Effective mass along ∇x from the ground state's density, in a tetragonal lattice with space group P42₁2

In the infinite continuum, H = −∇² + (∇²√ρ)/√ρ has ground state √ρ, where

ρ = 1 + 0.3 C₁ − 0.2 C₂ − 0.4 C₃
C₁ = cos z
C₂ = cos x sin z − cos y sin z
C₃ = sin 2x sin y + sin x sin 2y

The coordinates are the phases of the reciprocal basis vectors, in which ∇² = ∂x² + ∂y² + 0.25∂z². For small k along ∇x the lowest band is φ|k|². Bound φ = m/m*, which is also a mean-field condensate's superfluid fraction at this density.

Bounds and percentage ranges are rounded outwards (lower limits down, upper ones up). Percentages come from the printed numbers.

For periodic u, the state √ρ exp(iκ(x + u)) has energy κ²J, where J = ⟨ρ|∇(x + u)|²⟩ is a mean over the cell. The best u is exact to order κ², so φ = min J. Subdividing the cell proves 0.08 ≤ ρ ≤ 1.92, so φ ≥ 0.08. By Cauchy–Schwarz, any conserved current also gives a lower bound. A uniform one gives φ ≥ 1/⟨1/ρ⟩ ≥ 0.79, and straight streamlines (Leggett) the mean of each line's harmonic mean, φ ≥ 0.88. At fixed x, ρ averages to 1, so no u(x) improves on φ ≤ 1.

Any u has a residual r = ∇·ρ∇(x + u), and correcting it would lower J by exactly ⟨r (−∇·ρ∇)⁻¹ r⟩. Replacing ρ there by its extremes puts the minimum between J − R/0.08 and J − R/1.92, where R = ⟨r (−∇²)⁻¹ r⟩. These 21 waves are needed, with −∇²f = tf:

wave | t | mean square
f₁ = sin x sin z | 1.25 | 1/4
f₂ = cos 2x sin y | 5 | 1/4
f₃ = cos x sin 2y | 5 | 1/4
f₄ = sin x cos y | 2 | 1/4
f₅ = sin x sin 2z | 2 | 1/4
f₆ = cos x sin y sin z | 2.25 | 1/8
f₇ = sin x cos y cos 2z | 3 | 1/8
f₈ = sin 2x | 4 | 1/2
f₉ = sin 2y sin z | 4.25 | 1/4
f₁₀ = sin 2x cos 2z | 5 | 1/4
f₁₁ = cos 2x sin y cos z | 5.25 | 1/8
f₁₂ = cos x sin 2y cos z | 5.25 | 1/8
f₁₃ = cos 2x sin 2y sin z | 8.25 | 1/8
f₁₄ = sin 3x cos y | 10 | 1/4
f₁₅ = sin x cos 3y | 10 | 1/4
f₁₆ = cos 3x sin y sin z | 10.25 | 1/8
f₁₇ = cos x sin 3y sin z | 10.25 | 1/8
f₁₈ = sin 4x | 16 | 1/2
f₁₉ = sin 3x cos 3y | 18 | 1/4
f₂₀ = sin 4x cos 2y | 20 | 1/4
f₂₁ = sin 2x cos 4y | 20 | 1/4

∇x·∇C₁ = 0, ∇x·∇C₂ = −f₁ and ∇x·∇C₃ = 2 f₂ + f₃. So u = 0 has r = 0.2 f₁ − 0.8 f₂ − 0.4 f₃ and R = 0.2²×(1/4)/1.25 + 0.8²×(1/4)/5 + 0.4²×(1/4)/5 ≈ 0.04800, giving 0.400 ≤ φ ≤ 0.975, which gains nothing from below. Next vary u in f₁, f₂ and f₃.

−∇·(C₁∇f₁) = (3/4) f₅
−∇·(C₂∇f₁) = −(1/2) f₄ + (3/4) f₇ + (1/2) f₈ − (5/8) f₁₀
−∇·(C₃∇f₁) = −(3/8) f₆ + (1/8) f₉ − (9/8) f₁₃ − (13/8) f₁₆
−∇·(C₁∇f₂) = 5 f₁₁
−∇·(C₂∇f₂) = (3/2) f₆ − 3 f₁₃ + (7/2) f₁₆
−∇·(C₃∇f₂) = −(1/4) f₄ + (5/4) f₁₄ + (5/4) f₁₅ + 2 f₁₈ − (9/4) f₁₉ − (5/2) f₂₀
−∇·(C₁∇f₃) = 5 f₁₂
−∇·(C₂∇f₃) = −(3/2) f₆ + 2 f₉ + 3 f₁₃ − (7/2) f₁₇
−∇·(C₃∇f₃) = (1/4) f₄ + (1/2) f₈ + (5/4) f₁₄ − (5/4) f₁₅ − (9/4) f₁₉ − (5/2) f₂₁

With coefficients c₁, c₂ and c₃, J = 1 − 0.1 c₁ + 0.4 c₂ + 0.2 c₃ + 0.3125 c₁² + 1.25 c₂² + 1.25 c₃². Near its minimum, u = 0.16 f₁ − 0.16 f₂ − 0.08 f₃ has J ≈ 0.9520 and
r = −0.008 f₄ − 0.036 f₅ − 0.048 f₆ + 0.024 f₇ − 0.024 f₉ − 0.02 f₁₀ + 0.24 f₁₁ + 0.12 f₁₂ − 0.024 f₁₃ − 0.12 f₁₄ − 0.04 f₁₅ − 0.216 f₁₆ + 0.056 f₁₇ − 0.128 f₁₈ + 0.216 f₁₉ + 0.16 f₂₀ + 0.08 f₂₁.
Then R ≈ 0.00467 (its largest parts being 29% from f₁₁, 14% from f₁₉ and 12% from f₁₆), so 0.893 ≤ φ ≤ 0.950. The best u has the symmetry of ∇x·∇ρ, and all such waves up to a cutoff give:

symmetrized waves in u | J ≤ | φ ≥ | φ ≤ | width/(1 − φ) | time
23 with t ≤ 5 | 0.952 | 0.897 | 0.950 | 98% | 1 ms
55 with t ≤ 9 | 0.950 | 0.913 | 0.949 | 67% | 5 ms
123 with t ≤ 15.25 | 0.949 | 0.924 | 0.948 | 44% | 2 ms
280 with t ≤ 26 | 0.9461 | 0.9426 | 0.9459 | 6.1% | 13 ms

So 1.0571 ≤ m*/m ≤ 1.0609. The table's percentages take 1 − φ as 0.0541. Second order in ρ − 1 gives 1 − 0.04800, which is provably too high, by 11% to 17% of 1 − φ. Along ∇z, φ lies in [0.9488, 0.9489], so that direction is lighter.

Changing the modulation gives:

ρ | second order | certified φ
1 + 0.15 C₁ − 0.1 C₂ − 0.2 C₃ | 0.9880 | [0.9876, 0.9877]
1 − 0.2 C₂ − 0.4 C₃ | 0.9520 | [0.9484, 0.9489]
1 + 0.3 C₁ − 0.4 C₃ | 0.9600 | [0.9523, 0.9552]
1 + 0.3 C₁ − 0.2 C₂ | 0.9920 | [0.9917, 0.9918]